Weighted Anderson clusters for the spin-1 Heisenberg chain with three-site exchange

Each site n ∈ ℤ has a spin Sₙ of length 1 (ħ = 1), and

H = Σₙ [Sₙ·Sₙ₊₁ + 0.25 {Sₙ·Sₙ₊₁, Sₙ₊₁·Sₙ₊₂}],

where braces are an anticommutator. Bound the ground-state energy per site, e, by sharing each coupling among its copies in a finite cluster, equally and then optimally.

Gaps come from the printed, rounded bounds.

If the translates of K add up to H, then e is at least K's lowest level. All bounds are verified and rounded outwards. On S₁S₂S₃, equal shares give

K = (1/2) (S₁·S₂ + S₂·S₃) + (1/4) {S₁·S₂, S₂·S₃}.

For total spin 1, with S₁ + S₂ of length 0, 1 or 2, the matrix is [[−1, −√3/6, 0], [−√3/6, −1/2, √15/12], [0, √15/12, −1]]. The sectors of K begin at −0.5 for total spin 0 (1 multiplet), −1.25 for 1 (3), −0.75 for 2 (2) and 1.5 for 3 (1). So e ≥ −1.25.

On S₁…S₅, equal shares give

K = (1/4) (S₁·S₂ + S₂·S₃ + S₃·S₄ + S₄·S₅) + (1/12) ({S₁·S₂, S₂·S₃} + {S₂·S₃, S₃·S₄} + {S₃·S₄, S₄·S₅}).

The lowest sectors of K begin at −0.968 for total spin 0 (6 multiplets), −1.1793 for 1 (15), −0.966 for 2 (15) and −0.649 for 3 (10). So e ≥ −1.180.

The lowest multiplet has ⟨S₁·S₂⟩ = −0.87, ⟨S₂·S₃⟩ = −0.50, ⟨S₃·S₄⟩ = −0.50 and ⟨S₄·S₅⟩ = −0.87; ⟨{S₁·S₂, S₂·S₃}⟩ = −1.58, ⟨{S₂·S₃, S₃·S₄}⟩ = −2.73 and ⟨{S₃·S₄, S₄·S₅}⟩ = −1.58. To first order, moving part of a positive coupling to a copy with a higher mean raises the level. Optimizing and rounding gives

K = 0.22 S₁·S₂ + 0.28 S₂·S₃ + 0.28 S₃·S₄ + 0.22 S₄·S₅ + 0.12 {S₁·S₂, S₂·S₃} + 0.01 {S₂·S₃, S₃·S₄} + 0.12 {S₃·S₄, S₄·S₅}.

The lowest sectors of K begin at −1.012 for total spin 0, −1.121 for 1, −0.988 for 2 and −0.954 for 3. So e ≥ −1.121.

Matrix-product states of bond dimension χ give e ≤ −0.972 (χ = 2), −1.071 (χ = 4), −1.076 (χ = 8), −1.0795 (χ = 16) and −1.0796 (χ = 32 to 48). The table has each cluster's lower bound with equal shares, that level's total spin, and the bound with optimized shares. A gap is the distance to −1.0796 as a fraction of |e| ≈ 1.0796.

cluster | states | equal shares | total spin | gap | optimized | gap | time
S₁S₂S₃ | 27 | −1.25 | 1 | 16% | −1.25 | 16% | 0.01 s
S₁…S₄ | 81 | −1.578 | 0 | 46% | −1.25 | 16% | 0.01 s
S₁…S₅ | 243 | −1.180 | 1 | 9.3% | −1.121 | 3.8% | 0.03 s
S₁…S₆ | 729 | −1.361 | 0 | 26% | −1.107 | 2.5% | 0.1 s
S₁…S₇ | 2187 | −1.144 | 1 | 6.0% | −1.093 | 1.2% | 0.1 s
S₁…S₈ | 6561 | −1.277 | 0 | 18% | −1.091 | 1.1% | 1 s
S₁…S₉ | 19683 | −1.132 | 1 | 4.9% | −1.0865 | 0.64% | 2 s

So −1.0865 ≤ e ≤ −1.0796. The lower bound comes from the row S₁…S₉, by a separate certificate that is not printed. Optimized, S₁…S₅ already beats the −1.132 of nine spins with equal shares. On S₁…S₇ optimizing gains 0.051. With the rest kept equal, reweighting Sₙ·Sₙ₊₁ alone recovers 90% of the unrounded gain; {Sₙ·Sₙ₊₁, Sₙ₊₁·Sₙ₊₂} alone, 64% (separate gains need not add up).

On S₁…S₉, the rounded shares below, listed from left to right, prove e ≥ −1.092. This cluster's −1.0865 in the table above uses the shares before rounding. At the optimum, some state of the lowest level gives all copies of a term one mean. The means are uncertified.

term | copies' means at equal shares | new shares | common mean at the optimum | trial state
Sₙ·Sₙ₊₁ | −1.40, 0.12, −1.17, −0.40, −0.40, −1.17, 0.12, −1.40 | 0.01, 0.1, 0.17, 0.22, 0.22, 0.17, 0.1, 0.01 | −0.654 | −0.682
{Sₙ·Sₙ₊₁, Sₙ₊₁·Sₙ₊₂} | −1.92, −2.29, −0.87, −1.52, −0.87, −2.29, −1.92 | 0.01, 0.04, 0.05, 0.05, 0.05, 0.04, 0.01 | −1.728 | −1.589

Periodic rings have the uncertified energies per site −1.0894 for 8 sites (below [−1.0865, −1.0796]), −0.9883 for 9 (above) and −1.0797 for 10 (inside).

With coupling J on {Sₙ·Sₙ₊₁, Sₙ₊₁·Sₙ₊₂}, the cluster S₁…S₅ has these rounded best shares. The upper bounds use χ ≤ 16.

J | equal-share bound | shares of Sₙ·Sₙ₊₁ | {Sₙ·Sₙ₊₁, Sₙ₊₁·Sₙ₊₂} | e ≥ | e ≤
0.125 | −1.135 | 0.2, 0.3, 0.3, 0.2 | 0.05, 0.025, 0.05 | −1.060 | −1.032
0.375 | −1.458 | 0.2, 0.3, 0.3, 0.2 | 0.18, 0.015, 0.18 | −1.408 | −1.323
0.5 | −1.767 | 0.22, 0.28, 0.28, 0.22 | 0.23, 0.04, 0.23 | −1.726 | −1.605
0.75 | −2.418 | 0.3, 0.2, 0.2, 0.3 | 0.3, 0.15, 0.3 | −2.389 | −2.203